Adding strictly correlated electrons to 8 sites of a triangular lattice

A finite lattice model has any number of electrons, at most one per site. Along two unit vectors at 60°, the sites are A (1,0), B (2,0), C (3,0), D (1,1), E (2,1), F (0,2), G (1,2), H (2,2):

  A B C
   D E
  F G H

The gate-screened pair energy 100(1/r − 1/√(r² + 4)) is rounded to w = 55, 20, 15, 8 at squared distances r² = 1, 3, 4, 7. For 0 ≤ x ≤ 1 the mean occupations are ρ = A 0.5, B x, C 0.6, D 0.3, E 0.3, F 0.5, G x, H 0.6. A plan is a mixture of configurations (lists of occupied sites) with these means, and V(x) is the least mean repulsion of any plan.

The pair energies are
   B  C  D  E  F  G  H
A 55 15 55 20 20 15  8
B    55 55 55 15 20 15
C       20 55  8 15 20
D          55 55 55 20
E             20 55 55
F                55 15
G                   55

Lower bounds. For a potential u on the sites, let c be the least of repulsion minus summed u over the 256 configurations. Averaging over a plan gives V(x) ≥ c + Σ u_i ρ_i(x), a line of slope u_B + u_G. Each u below is optimal at the stated x, and a configuration that attains c is in brackets.
1. At x = 0, u = (40, 42, 40, 57, 57, 40, 42, 40) has c = 43 − 120 = −77 (ACF) and Σuρ = 122.2 + 84x, so V ≥ 45.2 + 84x.
2. At x = 1, u = (110, 162, 110, 167, 167, 110, 162, 110) has c = 273 − 654 = −381 (ABCFG) and Σuρ = 342.2 + 324x, so V ≥ −38.8 + 324x.
3. Lines 1 and 2 cross at x = 0.35, where u = (85, 125, 85, 134, 134, 85, 125, 85) has c = 175 − 429 = −254 (ACDG) and Σuρ = 267.4 + 250x, so V ≥ 13.4 + 250x.
4. Lines 1 and 3 cross at x ≈ 0.19, where u = (48, 78, 71, 70, 116, 48, 78, 71) has c = 86 − 238 = −152 (ACFH) and Σuρ = 189 + 156x, so V ≥ 37 + 156x.
5. Lines 2 and 3 cross at x ≈ 0.71, where u = (103, 148, 103, 155, 155, 103, 148, 103) has c = 226 − 560 = −334 (ABCFH) and Σuρ = 319.6 + 296x, so V ≥ −14.4 + 296x.
6. Lines 1 and 4 cross at x ≈ 0.11, where u = (43, 68, 66, 60, 106, 43, 68, 66) has c = 86 − 218 = −132 (ACFH) and Σuρ = 172 + 136x, so V ≥ 40 + 136x.
7. Lines 3 and 4 cross at x ≈ 0.25, where u = (71, 111, 81, 116, 126, 71, 111, 81) has c = 86 − 304 = −218 (ACFH) and Σuρ = 240.8 + 222x, so V ≥ 22.8 + 222x.
8. Lines 3 and 5 cross at x ≈ 0.60, where u = (98, 143, 103, 150, 150, 98, 143, 103) has c = 226 − 545 = −319 (ABCFH) and Σuρ = 311.6 + 286x, so V ≥ −7.4 + 286x.
9. Lines 2 and 5 cross at x ≈ 0.87, where u = (105, 152, 105, 157, 157, 105, 152, 105) has c = 273 − 619 = −346 (ABCFG) and Σuρ = 325.2 + 304x, so V ≥ −20.8 + 304x.
10. Lines 4 and 7 cross at x ≈ 0.22, where u = (71, 101, 71, 116, 116, 71, 101, 71) has c = 86 − 284 = −198 (ACFH) and Σuρ = 225.8 + 202x, so V ≥ 27.8 + 202x.
11. Lines 3 and 7 cross at x ≈ 0.34, where u = (75, 115, 85, 124, 134, 75, 115, 85) has c = 175 − 409 = −234 (ACEG) and Σuρ = 254.4 + 230x, so V ≥ 20.4 + 230x.
12. Lines 3 and 8 cross at x ≈ 0.58, where u = (85, 127, 87, 134, 134, 85, 127, 87) has c = 168 − 426 = −258 (ABGH) and Σuρ = 269.8 + 254x, so V ≥ 11.8 + 254x.
13. Lines 5 and 9 cross at x = 0.8, where u = (103, 150, 105, 155, 157, 103, 150, 105) has c = 226 − 566 = −340 (ABCFH) and Σuρ = 322.6 + 300x, so V ≥ −17.4 + 300x.

Upper bounds. At both ends, and wherever the highest line changes, a plan attains it:
x = 0: 0.3 CDH + 0.2 ACH + 0.2 EF + 0.1 ACF + 0.1 AEF + 0.1 AFH costs 0.3·60 + 0.2·43 + 0.2·20 + 0.1·43 + 0.1·60 + 0.1·43 = 45.2.
Lines 1 and 6, x = 5.2/52 = 0.1: 0.3 AEF + 0.3 CDH + 0.1 ACG + 0.1 ACH + 0.1 BFH + 0.1 CFH costs 0.3·60 + 0.3·60 + 0.1·45 + 0.1·43 + 0.1·45 + 0.1·43 = 53.6.
Lines 6 and 4, x = 3/20 = 0.15: 0.3 CDH + 0.2 AEF + 0.15 ACG + 0.15 BFH + 0.1 ACFH + 0.05 AEH + 0.05 CEF costs 0.3·60 + 0.2·60 + 0.15·45 + 0.15·45 + 0.1·86 + 0.05·83 + 0.05·83 = 60.4.
Lines 4 and 10, x = 9.2/46 = 0.2: 0.3 CDH + 0.2 ACFH + 0.1 ACG + 0.1 AEF + 0.1 AEG + 0.1 BEF + 0.1 BFH costs 0.3·60 + 0.2·86 + 0.1·45 + 0.1·60 + 0.1·90 + 0.1·90 + 0.1·45 = 68.2.
Lines 10 and 7, x = 5/20 = 0.25: 0.3 ACFH + 0.2 CDH + 0.15 AEG + 0.15 BEF + 0.05 ACG + 0.05 BDH + 0.05 BFH + 0.05 CDG costs 0.3·86 + 0.2·60 + 0.15·90 + 0.15·90 + 0.05·45 + 0.05·90 + 0.05·45 + 0.05·90 = 78.3.
Lines 7 and 11, x = 2.4/8 = 0.3: 0.4 ACFH + 0.1 AEG + 0.1 BDH + 0.1 BEF + 0.1 BEG + 0.1 CDG + 0.1 CDH costs 0.4·86 + 0.1·90 + 0.1·90 + 0.1·90 + 0.1·130 + 0.1·90 + 0.1·60 = 89.4.
Lines 11 and 3, x = 7/20 = 0.35: 0.4 ACFH + 0.15 BDH + 0.15 CDG + 0.1 BEG + 0.05 ACEG + 0.05 AEG + 0.05 BEF + 0.05 BEFH costs 0.4·86 + 0.15·90 + 0.15·90 + 0.1·130 + 0.05·175 + 0.05·90 + 0.05·90 + 0.05·175 = 100.9.
Lines 3 and 12, x = 1.6/4 = 0.4: 0.4 ACFH + 0.2 BEG + 0.1 ACEG + 0.1 BDFH + 0.1 BDH + 0.1 CDG costs 0.4·86 + 0.2·130 + 0.1·175 + 0.1·175 + 0.1·90 + 0.1·90 = 113.4.
Lines 12 and 8, x = 19.2/32 = 0.6: 0.3 ACEG + 0.3 BDFH + 0.1 ABGH + 0.1 ACGH + 0.1 BCFG + 0.1 BCFH costs 0.3·175 + 0.3·175 + 0.1·168 + 0.1·128 + 0.1·168 + 0.1·128 = 164.2.
Lines 8 and 5, x = 7/10 = 0.7: 0.2 ABGH + 0.2 ACEG + 0.1 ACFGH + 0.1 BCDFH + 0.1 BCDG + 0.1 BCFG + 0.1 BDFH + 0.1 BEFH costs 0.2·168 + 0.2·175 + 0.1·226 + 0.1·278 + 0.1·220 + 0.1·168 + 0.1·175 + 0.1·175 = 192.8.
Lines 5 and 13, x = 3/4 = 0.75: 0.3 BCDG + 0.2 ACFGH + 0.15 ABGH + 0.15 BEFH + 0.1 ABEFH + 0.05 ACEG + 0.05 BCFG costs 0.3·220 + 0.2·226 + 0.15·168 + 0.15·175 + 0.1·278 + 0.05·175 + 0.05·168 = 207.6.
Lines 13 and 9, x = 3.4/4 = 0.85: 0.25 BCDG + 0.2 ABGH + 0.2 BCFGH + 0.15 ABEFH + 0.15 ACEFG + 0.05 BDGH costs 0.25·220 + 0.2·168 + 0.2·273 + 0.15·278 + 0.15·278 + 0.05·220 = 237.6.
Lines 9 and 2, x = 18/20 = 0.9: 0.2 BCFGH + 0.2 BDGH + 0.1 ABCFG + 0.1 ABCGH + 0.1 ABEFH + 0.1 ABEG + 0.1 ACEFG + 0.1 BCDG costs 0.2·273 + 0.2·220 + 0.1·273 + 0.1·273 + 0.1·278 + 0.1·220 + 0.1·278 + 0.1·220 = 252.8.
x = 1: 0.3 ABEFG + 0.2 ABCGH + 0.2 BCFGH + 0.1 BCDG + 0.1 BCDGH + 0.1 BDGH costs 0.3·330 + 0.2·273 + 0.2·273 + 0.1·220 + 0.1·330 + 0.1·220 = 285.2.
Mixing neighbouring plans attains it in between, so V is exact throughout. Its greatest sag below its end-to-end chord is 28.3, and relative to that the largest gap was 93% with 2 lines, 20% with 3, 16% with 4, 8.4% with 5 or 6, 3.4% with 7, 2.5% with 8 to 11 and 0.71% with 12.

At a kink two potentials are optimal, so their difference stops a combination of counts n from fluctuating:
x | slope | in every optimal plan
0.1 | 84 → 136 | 49n(E) + 26n(BCGH) + 3n(ADF) = 55, and also n(BCE) = 1
0.15 | 136 → 156 | 2n(BDEG) + n(ACFH) = 4
0.2 | 156 → 202 | 2n(D) + n(ABFG) = 2
0.25 | 202 → 222 | n(BCEGH) = 2
0.3 | 222 → 230 | 2n(DE) + n(ABCFGH) = 4
0.35 | 230 → 250 | n(ABDFG) = 2
0.4 | 250 → 254 | n(BCGH) = 2
0.6 | 254 → 286 | 16n(BCDEGH) + 13n(AF) = 61
0.7 | 286 → 296 | n(ABDEFG) = 3
0.75 | 296 → 300 | n(BCEGH) = 3
0.85 | 300 → 304 | n(ABDFG) = 3
0.9 | 304 → 324 | 2n(BDEG) + n(ACFH) = 7
For any bias b between 84 and 136, V(x) − bx is least at x = 0.1. Of the slope's overall rise of 240, the kinks where the total number is sharp carry 52 at x = 0.1 (three electrons) and 32 at x = 0.6 (four electrons).